Uncertainty principles compared for a quadratic-plus-quartic potential in two dimensions

(a) A particle in two dimensions has H = −∇² + V with V = 2r⁴ − r²/2 (ħ²/2m = 1). E₀ is its lowest energy. Find which inequalities for the kinetic energy T bound E₀, and how well.
(b) E₀ is its lowest energy with angular momentum ℓ = 1. The rest is as in (a).
(c) E₀ is its lowest energy with angular momentum ℓ = 2. The rest is as in (a).

Bounds are rounded outwards (lower ones down, upper ones up). Gaps and percentages come from the rounded numbers as printed.

(a) The ground state has no node, so work among radial states. Here ∇²ψ = ψ″ + ψ′/r, with weight r.

The radial field r^q has divergence (q + 1)r^(q − 1), so Cauchy–Schwarz gives 4T⟨r^(2q)⟩ ≥ (q + 1)²⟨r^(q − 1)⟩². The power means ⟨r^k⟩^(1/k) grow with k.

Hardy, q = −1. T ≥ 0, so H ≥ U = 2r⁴ − r²/2, and
  U + 1/32 = 2r⁴ − r²/2 + 1/32 = 2(r² − 1/8)² ≥ 0
gives E₀ ≥ −1/32 > −0.0313.

Coulomb, q = 0. With s = 1/⟨1/r⟩, T ≥ 1/(4s²). But ⟨r²⟩ ≥ s² points the wrong way for −r²/2, so the minimum of 2s⁴ − s²/2 + 1/(4s²), about 0.7353, is not shown to be a bound.

Heisenberg, q = 1. With s = √⟨r²⟩, T ≥ 1/s², while ⟨r⁴⟩ ≥ s⁴ and ⟨r²⟩ = s². So ⟨H⟩ ≥ F = 2s⁴ − s²/2 + 1/s², and
  s²(F − 41/20) = 2s⁶ − s⁴/2 − 41s²/20 + 1 = (s² − 2/3)²(2s² + 959/480) + (27/160)(s² − 22/27)² ≥ 0
gives E₀ ≥ 41/20 = 2.05.

Upper bound. The mean energy of any trial state is at least E₀. The state ψ = e^(−ar²/2) has ⟨rⁿ⁺²⟩/⟨rⁿ⟩ = (n + 2)/(2a), and kinetic energy a. So ⟨H⟩ = a + 4/a² − 1/(2a), which has a minimum near a = 1.92, and a = 2 gives E₀ ≤ 2 + 1 − 1/4 = 11/4 = 2.75.

A more flexible state does better. Take ψ = (1 + r²)φ with φ = e^(−3r²/2), so that ψ′/φ = −3r³ − r. Averaging over the normalized φ², ⟨rⁿ⁺²⟩/⟨rⁿ⟩ = (n + 2)/6, so ⟨r²⟩ = 1/3, ⟨r⁴⟩ = 2/9, ⟨r⁶⟩ = 2/9 and ⟨r⁸⟩ = 8/27. Then
  norm = ⟨r⁴ + 2r² + 1⟩ = 2/9 + 2/3 + 1 = 17/9
  kinetic = ⟨9r⁶ + 6r⁴ + r²⟩ = 2 + 4/3 + 1/3 = 11/3
  potential = ⟨2r⁸ + 7r⁶/2 + r⁴ − r²/2⟩ = 16/27 + 7/9 + 2/9 − 1/6 = 77/54
and E₀ ≤ (11/3 + 77/54)/(17/9) = 275/102 < 2.6961.

So 2.0500 ≤ E₀ ≤ 2.6961, a gap of 24% of the zero-point energy (2.72). Numerically (uncertified) E₀ ≈ 2.68935. On the same scale the lower bounds −0.0313 and 2.0500 miss it by 100% and 24%, and the upper bounds 2.7500 and 2.6961 by 2.2% and 0.25%.

(b) Writing ψ = re^(iθ)f(r) makes f a radial function in 4 dimensions, with ∇²f = f″ + 3f′/r and weight r³.

The radial field r^q has divergence (q + 3)r^(q − 1), so Cauchy–Schwarz gives 4T⟨r^(2q)⟩ ≥ (q + 3)²⟨r^(q − 1)⟩².

Hardy, q = −1. T ≥ ⟨1/r²⟩, so H ≥ U = 2r⁴ − r²/2 + 1/r², and
  r²(U − 2) = 2r⁶ − r⁴/2 − 2r² + 1 = (r² − 2/3)²(2r² + 13/6) + 1/27 ≥ 0
gives E₀ ≥ 2.

Coulomb, q = 0. With s = 1/⟨1/r⟩, T ≥ 9/(4s²). But ⟨r²⟩ ≥ s² points the wrong way for −r²/2, so the minimum of 2s⁴ − s²/2 + 9/(4s²), about 3.665, is not shown to be a bound.

Heisenberg, q = 1. With s = √⟨r²⟩, T ≥ 4/s², while ⟨r⁴⟩ ≥ s⁴ and ⟨r²⟩ = s². So ⟨H⟩ ≥ F = 2s⁴ − s²/2 + 4/s², and
  s²(F − 82/15) = 2s⁶ − s⁴/2 − 82s²/15 + 4 = 2s²(s² − 9/8)² + 4(s² − 1)² + s²/480 ≥ 0
gives E₀ ≥ 82/15 > 5.466.

Upper bound. The state f = e^(−ar²/2) has ⟨rⁿ⁺²⟩/⟨rⁿ⟩ = (n + 4)/(2a), and kinetic energy 2a. So ⟨H⟩ = 2a + 12/a² − 1/a, which has a minimum near a = 2.22, and a = 7/3 gives E₀ ≤ 14/3 + 108/49 − 3/7 = 947/147 < 6.443.

A more flexible state does better. Take f = (1 + 3r²/4)φ with φ = e^(−3r²/2), so that f′/φ = −9r³/4 − 3r/2. Averaging over the normalized φ², ⟨rⁿ⁺²⟩/⟨rⁿ⟩ = (n + 4)/6, so ⟨r²⟩ = 2/3, ⟨r⁴⟩ = 2/3, ⟨r⁶⟩ = 8/9 and ⟨r⁸⟩ = 40/27. Then
  norm = ⟨9r⁴/16 + 3r²/2 + 1⟩ = 3/8 + 1 + 1 = 19/8
  kinetic = ⟨81r⁶/16 + 27r⁴/4 + 9r²/4⟩ = 9/2 + 9/2 + 3/2 = 21/2
  potential = ⟨9r⁸/8 + 87r⁶/32 + 5r⁴/4 − r²/2⟩ = 5/3 + 29/12 + 5/6 − 1/3 = 55/12
and E₀ ≤ (21/2 + 55/12)/(19/8) = 362/57 < 6.351.

So 5.466 ≤ E₀ ≤ 6.351, a gap of 14% of the height above the bottom of the well (6.37). Numerically (uncertified) E₀ ≈ 6.3412. On the same scale the lower bounds 2.000 and 5.466 miss it by 68% and 14%, and the upper bounds 6.443 and 6.351 by 1.6% and 0.15%.

(c) Writing ψ = r²e^(2iθ)f(r) makes f a radial function in 6 dimensions, with ∇²f = f″ + 5f′/r and weight r⁵.

The radial field r^q has divergence (q + 5)r^(q − 1), so Cauchy–Schwarz gives 4T⟨r^(2q)⟩ ≥ (q + 5)²⟨r^(q − 1)⟩².

Hardy, q = −1. T ≥ 4⟨1/r²⟩, so H ≥ U = 2r⁴ − r²/2 + 4/r², and
  r²(U − 82/15) = 2r⁶ − r⁴/2 − 82r²/15 + 4 = 2r²(r² − 9/8)² + 4(r² − 1)² + r²/480 ≥ 0
gives E₀ ≥ 82/15 > 5.466.

Coulomb, q = 0. With s = 1/⟨1/r⟩, T ≥ 25/(4s²). But ⟨r²⟩ ≥ s² points the wrong way for −r²/2, so the minimum of 2s⁴ − s²/2 + 25/(4s²), about 7.488, is not shown to be a bound.

Heisenberg, q = 1. With s = √⟨r²⟩, T ≥ 9/s², while ⟨r⁴⟩ ≥ s⁴ and ⟨r²⟩ = s². So ⟨H⟩ ≥ F = 2s⁴ − s²/2 + 9/s², and
  s²(F − 48/5) = 2s⁶ − s⁴/2 − 48s²/5 + 9 = (s² − 4/3)²(2s² + 943/210) + (12/35)(s² − 31/18)² ≥ 0
gives E₀ ≥ 48/5 = 9.6.

Upper bound. The state f = e^(−ar²/2) has ⟨rⁿ⁺²⟩/⟨rⁿ⟩ = (n + 6)/(2a), and kinetic energy 3a. So ⟨H⟩ = 3a + 24/a² − 3/(2a), which has a minimum near a = 2.45, and a = 5/2 gives E₀ ≤ 15/2 + 96/25 − 3/5 = 537/50 = 10.74.

A more flexible state does better. Take f = (1 + 4r²/3)φ with φ = e^(−5r²/3), so that f′/φ = −40r³/9 − 2r/3. Averaging over the normalized φ², ⟨rⁿ⁺²⟩/⟨rⁿ⟩ = 3(n + 6)/20, so ⟨r²⟩ = 9/10, ⟨r⁴⟩ = 27/25, ⟨r⁶⟩ = 81/50 and ⟨r⁸⟩ = 729/250. Then
  norm = ⟨16r⁴/9 + 8r²/3 + 1⟩ = 48/25 + 12/5 + 1 = 133/25
  kinetic = ⟨1600r⁶/81 + 160r⁴/27 + 4r²/9⟩ = 32 + 32/5 + 2/5 = 194/5
  potential = ⟨32r⁸/9 + 40r⁶/9 + 2r⁴/3 − r²/2⟩ = 1296/125 + 36/5 + 18/25 − 9/20 = 8919/500
and E₀ ≤ (194/5 + 8919/500)/(133/25) = 28319/2660 < 10.647.

So 9.600 ≤ E₀ ≤ 10.647, a gap of 9.8% of the height above the bottom of the well (10.7). Numerically (uncertified) E₀ ≈ 10.6340. On the same scale the lower bounds 5.466 and 9.600 miss it by 48% and 9.7%, and the upper bounds 10.740 and 10.647 by 0.99% and 0.12%.